Ground-state phase diagram of the Ising model on the body-centred tetragonal lattice

The infinite body-centred tetragonal lattice consists of the integer points (x, y, z) with all three coordinates even or all odd, with metric R² = x² + y² + 3z². Each site has a spin σ = ±1, and H = Σ J σᵢσⱼ, counting each pair once, with couplings labelled by symmetry class.

class | R² | example | pairs per site
1 | 4 | (0,0,0) to (2,0,0) | 2
2 | 5 | (0,0,0) to (1,1,1) | 4
5 | 13 | (0,0,0) to (3,1,1) | 8
6 | 16 | (0,0,0) to (2,0,2), Δz = ±2 | 4

Bound the ground-state energy per site, E₀, for all real J₁, J₂, J₅ and J₆.

With spatial averages C = ⟨σᵢσⱼ⟩, the energy per site is E = 2J₁C₁ + 4J₂C₂ + 8J₅C₅ + 4J₆C₆. An inequality that holds in every state of a small cluster can be averaged over all the cluster's symmetry images. That makes it a linear constraint on these moments in any configuration, periodic or not. Below, a, b, c, … are the values on a cluster's sites, in order, and brackets give the classes of their pairs.

On the triangle a (−2,0,0), b (0,0,0), c (1,1,1) [ab in class 1; bc in 2; ac in 5], ⟨(a−b+c)²⟩ = 3 − 2C₁ − 2C₂ + 2C₅ ≥ 1, as the sum is odd, so L₁ = 1 − C₁ − C₂ + C₅ ≥ 0.
On the sites of L₁, (b+c−a)² ≥ 1 gives L₂ = 1 − C₁ + C₂ − C₅ ≥ 0.
On the triangle a (0,0,0), b (1,1,1), c (2,0,2) [ab, bc in 2; ac in 6], (a−b+c)² ≥ 1 gives L₃ = 1 − 2C₂ + C₆ ≥ 0.
On (−2,0,0), (1,1,1), (0,0,2) [bc in 2; ab in 5; ac in 6], (a+b−c)² ≥ 1 gives L₄ = 1 − C₂ + C₅ − C₆ ≥ 0.
On (0,0,0), (3,1,1), (0,2,2) [ab, bc in 5; ac in 6], (a−b+c)² ≥ 1 gives L₅ = 1 − 2C₅ + C₆ ≥ 0.
On the sites of L₅, (a+b+c)² ≥ 1 gives L₆ = 1 + 2C₅ + C₆ ≥ 0.
On the sites of L₄, (b+c−a)² ≥ 1 gives L₇ = 1 + C₂ − C₅ − C₆ ≥ 0.
On the sites of L₃, (a+b+c)² ≥ 1 gives L₈ = 1 + 2C₂ + C₆ ≥ 0.
On (0,0,0), (2,0,0), (1,1,1) [ab in 1; ac, bc in 2], (a+b−c)² ≥ 1 gives L₉ = 1 + C₁ − 2C₂ ≥ 0.
On (0,0,0), (0,2,0), (3,1,1) [ab in 1; ac, bc in 5], (a+b−c)² ≥ 1 gives L₁₀ = 1 + C₁ − 2C₅ ≥ 0.
On the sites of L₁₀, (a+b+c)² ≥ 1 gives L₁₁ = 1 + C₁ + 2C₅ ≥ 0.
On the sites of L₉, (a+b+c)² ≥ 1 gives L₁₂ = 1 + C₁ + 2C₂ ≥ 0.

These enclose a polytope with 7 vertices. As E is linear, its least value at a vertex bounds E₀ from below.

vertex | k with Lₖ = 0 | C₁ | C₂ | C₅ | C₆ | E
I | 1, 2, 3, 4, 5, 7, 9, 10 | 1 | 1 | 1 | 1 | 2J₁ + 4J₂ + 8J₅ + 4J₆
II | 1, 2, 4, 6, 7, 8, 11, 12 | 1 | −1 | −1 | 1 | 2J₁ − 4J₂ − 8J₅ + 4J₆
III | 3, 5, 6, 8, 9, 10, 11, 12 | −1 | 0 | 0 | −1 | −2J₁ − 4J₆
IV | 1, 2, 3, 5, 6, 8 | 1 | 0 | 0 | −1 | 2J₁ − 4J₆
V | 1, 3, 4, 6, 9, 11 | 0 | 1/2 | −1/2 | 0 | 2J₂ − 4J₅
VI | 2, 5, 7, 8, 10, 12 | 0 | −1/2 | 1/2 | 0 | 4J₅ − 2J₂
VII | 4, 7, 9, 10, 11, 12 | −1 | 0 | 0 | 1 | 4J₆ − 2J₁

Periodic structures realize these:
I: σ = +1 everywhere.
II: σ = −1 only where x ≡ 0 mod 2 (2-site cell).
III: σ = −1 only where x − y ≡ 0 mod 4 (2-site cell).
IV: σ = −1 only where z ≡ 0, 1 mod 4 (4-site cell).
V: σ = −1 only where x − y ≡ 0, 2 mod 8 (4-site cell).
VI: σ = −1 only where 3x − y ≡ 0, 2 mod 8 (4-site cell).
VII: σ = −1 only where x + y + z ≡ 0, 1 mod 4 (4-site cell).

As all 7 are realized, the bound is always exact. A realized vertex is a ground state wherever no adjacent vertex (in brackets) is lower, for example:
V: J₁ + J₂ + 6J₅ + 2J₆ ≥ 0 (I), J₁ + 2J₆ ≥ 3J₂ + 2J₅ (II), 2J₅ ≥ J₁ + J₂ + 2J₆ (III), J₁ + 2J₅ ≥ J₂ + 2J₆ (IV), 2J₅ + 2J₆ ≥ J₁ + J₂ (VII).
VI: J₁ + 3J₂ + 2J₅ + 2J₆ ≥ 0 (I), J₁ + 2J₆ ≥ J₂ + 6J₅ (II), J₂ ≥ J₁ + 2J₅ + 2J₆ (III), J₁ + J₂ ≥ 2J₅ + 2J₆ (IV), J₂ + 2J₆ ≥ J₁ + 2J₅ (VII).
VII: J₁ + J₂ + 2J₅ ≥ 0 (I), J₁ ≥ J₂ + 2J₅ (II), J₆ ≤ 0 (III), J₁ + J₂ ≥ 2J₅ + 2J₆ (V), J₁ + 2J₅ ≥ J₂ + 2J₆ (VI).

The last table starts from the box in which each moment has its own range, and admits the Lₖ by cluster size. It counts the region's vertices and those that a structure realizes. The searches whose results were kept took 1 s.

inequalities | vertices | realized | relative volume
none | 16 | 2 | 12.0
up to 3 sites | 7 | 7 | 1.00